Testing the correlations of five spins 1/2

Let Cᵢⱼ = 4⟨Sᵢ·Sⱼ⟩, with ħ = 1. Does any state have these values?
  (a) C₁₂ = −0.8, C₁₃ = 0.1, C₁₄ = −0.7, C₁₅ = 0.1, C₂₃ = −1.4, C₂₄ = 0.4, C₂₅ = −1.6, C₃₄ = −1, C₃₅ = 0.2, C₄₅ = −1.5
  (b) C₁₂ = −0.8, C₁₃ = −0.2, C₁₄ = −1.6, C₁₅ = −1.5, C₂₃ = −1.2, C₂₄ = −0.5, C₂₅ = −0.4, C₃₄ = −1.2, C₃₅ = −1.3, C₄₅ = 0.3
  (c) C₁₂ = 0.1, C₁₃ = 0, C₁₄ = −0.6, C₁₅ = −2, C₂₃ = −1.7, C₂₄ = −0.6, C₂₅ = −0.3, C₃₄ = −0.1, C₃₅ = −0.9, C₄₅ = 0

(a) Each lies in a pair's range, [−3, 1]. The total spin S of a group fixes Σ Sᵢ·Sⱼ over its pairs at [S(S+1) − Σ s(s+1)]/2, and two groups with largest spins a ≥ b have a scalar product of at least −b(a + 1). So sums of C have floors, which the tables test on each group of sites.

For three sites, the sum over all pairs is at least 4·(3/4 − 3·(3/4))/2, at S = 1/2. The sum from each site in turn to the rest, such as C₁₂ + C₁₃, is at least 4·(−1/2)·2.
sites | all pairs ≥ −3 | each site with the rest ≥ −4
1 2 3 | −2.1 | −0.7, −2.2, −1.3
1 2 4 | −1.1 | −1.5, −0.4, −0.3
1 2 5 | −2.3 | −0.7, −2.4, −1.5
1 3 4 | −1.6 | −0.6, −0.9, −1.7
1 3 5 | 0.4 | 0.2, 0.3, 0.3
1 4 5 | −2.1 | −0.6, −2.2, −1.4
2 3 4 | −2 | −1, −2.4, −0.6
2 3 5 | −2.8 | −3, −1.2, −1.4
2 4 5 | −2.7 | −1.2, −1.1, −3.1
3 4 5 | −2.3 | −0.8, −2.5, −1.3

For four sites, the sum over all pairs is at least 4·(0 − 4·(3/4))/2, at S = 0. The sum from each site in turn to the rest, such as C₁₂ + C₁₃ + C₁₄, is at least 4·(−1/2)·(5/2). The three ways of splitting them into two pairs give sums such as C₁₃ + C₁₄ + C₂₃ + C₂₄, of at least 4·(−1)·2.
sites | all pairs ≥ −6 | each site with the rest ≥ −5 | two against two ≥ −8
1 2 3 4 | −3.4 | −1.4, −1.8, −2.3, −1.3 | −1.6, −3.9, −1.3
1 2 3 5 | −3.4 | −0.6, −3.8, −1.1, −1.3 | −2.8, −1.9, −2.1
1 2 4 5 | −4.1 | −1.4, −2, −1.8, −3 | −1.8, −1.8, −4.6
1 3 4 5 | −2.8 | −0.5, −0.7, −3.2, −1.2 | −1.4, −2.3, −1.9
2 3 4 5 | −4.9 | −2.6, −2.2, −2.1, −2.9 | −2, −5.5, −2.3

For five sites, the sum over all pairs is at least 4·(3/4 − 5·(3/4))/2, at S = 1/2. The sum from each site in turn to the rest, such as C₁₂ + C₁₃ + C₁₄ + C₁₅, is at least 4·(−1/2)·3.
sites | all pairs ≥ −6 | each site with the rest ≥ −6
1 2 3 4 5 | −6.2 | −1.3, −3.4, −2.1, −2.8, −2.8

So no state has them: C₁₂ + C₁₃ + C₁₄ + C₁₅ + C₂₃ + C₂₄ + C₂₅ + C₃₄ + C₃₅ + C₄₅ = −0.8 + 0.1 − 0.7 + 0.1 − 1.4 + 0.4 − 1.6 − 1 + 0.2 − 1.5 = −6.2 is 3.3% beyond its floor.

(b) Each lies in a pair's range, [−3, 1].

sites | all pairs ≥ −3 | each site with the rest ≥ −4
1 2 3 | −2.2 | −1, −2, −1.4
1 2 4 | −2.9 | −2.4, −1.3, −2.1
1 2 5 | −2.7 | −2.3, −1.2, −1.9
1 3 4 | −3 | −1.8, −1.4, −2.8
1 3 5 | −3 | −1.7, −1.5, −2.8
1 4 5 | −2.8 | −3.1, −1.3, −1.2
2 3 4 | −2.9 | −1.7, −2.4, −1.7
2 3 5 | −2.9 | −1.6, −2.5, −1.7
2 4 5 | −0.6 | −0.9, −0.2, −0.1
3 4 5 | −2.2 | −2.5, −0.9, −1

sites | all pairs ≥ −6 | each site with the rest ≥ −5 | two against two ≥ −8
1 2 3 4 | −5.5 | −2.6, −2.5, −2.6, −3.3 | −3.5, −4.8, −2.7
1 2 3 5 | −5.4 | −2.5, −2.4, −2.7, −3.2 | −3.3, −4.8, −2.7
1 2 4 5 | −4.5 | −3.9, −1.7, −1.8, −1.6 | −4, −2.5, −2.5
1 3 4 5 | −5.5 | −3.3, −2.7, −2.5, −2.5 | −5.6, −2.6, −2.8
2 3 4 5 | −4.3 | −2.1, −3.7, −1.4, −1.4 | −3.4, −2.5, −2.7

sites | all pairs ≥ −6 | each site with the rest ≥ −6
1 2 3 4 5 | −8.4 | −4.1, −2.9, −3.9, −3, −2.9

So no state has them: C₁₂ + C₁₃ + C₁₄ + C₁₅ + C₂₃ + C₂₄ + C₂₅ + C₃₄ + C₃₅ + C₄₅ = −0.8 − 0.2 − 1.6 − 1.5 − 1.2 − 0.5 − 0.4 − 1.2 − 1.3 + 0.3 = −8.4 is 40% beyond its floor.

(c) Each lies in a pair's range, [−3, 1].

sites | all pairs ≥ −3 | each site with the rest ≥ −4
1 2 3 | −1.6 | 0.1, −1.6, −1.7
1 2 4 | −1.1 | −0.5, −0.5, −1.2
1 2 5 | −2.2 | −1.9, −0.2, −2.3
1 3 4 | −0.7 | −0.6, −0.1, −0.7
1 3 5 | −2.9 | −2, −0.9, −2.9
1 4 5 | −2.6 | −2.6, −0.6, −2
2 3 4 | −2.4 | −2.3, −1.8, −0.7
2 3 5 | −2.9 | −2, −2.6, −1.2
2 4 5 | −0.9 | −0.9, −0.6, −0.3
3 4 5 | −1 | −1, −0.1, −0.9

sites | all pairs ≥ −6 | each site with the rest ≥ −5 | two against two ≥ −8
1 2 3 4 | −2.9 | −0.5, −2.2, −1.8, −1.3 | −2.9, −2.3, −0.6
1 2 3 5 | −4.8 | −1.9, −1.9, −2.6, −3.2 | −4, −4.5, −1.1
1 2 4 5 | −3.4 | −2.5, −0.8, −1.2, −2.3 | −3.5, −2.5, −0.8
1 3 4 5 | −3.6 | −2.6, −1, −0.7, −2.9 | −3.6, −2.1, −1.5
2 3 4 5 | −3.6 | −2.6, −2.7, −0.7, −1.2 | −1.9, −2.1, −3.2

sites | all pairs ≥ −6 | each site with the rest ≥ −6
1 2 3 4 5 | −6.1 | −2.5, −2.5, −2.7, −1.3, −3.2

So no state has them: C₁₂ + C₁₃ + C₁₄ + C₁₅ + C₂₃ + C₂₄ + C₂₅ + C₃₄ + C₃₅ + C₄₅ = 0.1 − 0.6 − 2 − 1.7 − 0.6 − 0.3 − 0.1 − 0.9 = −6.1 is 1.7% beyond its floor.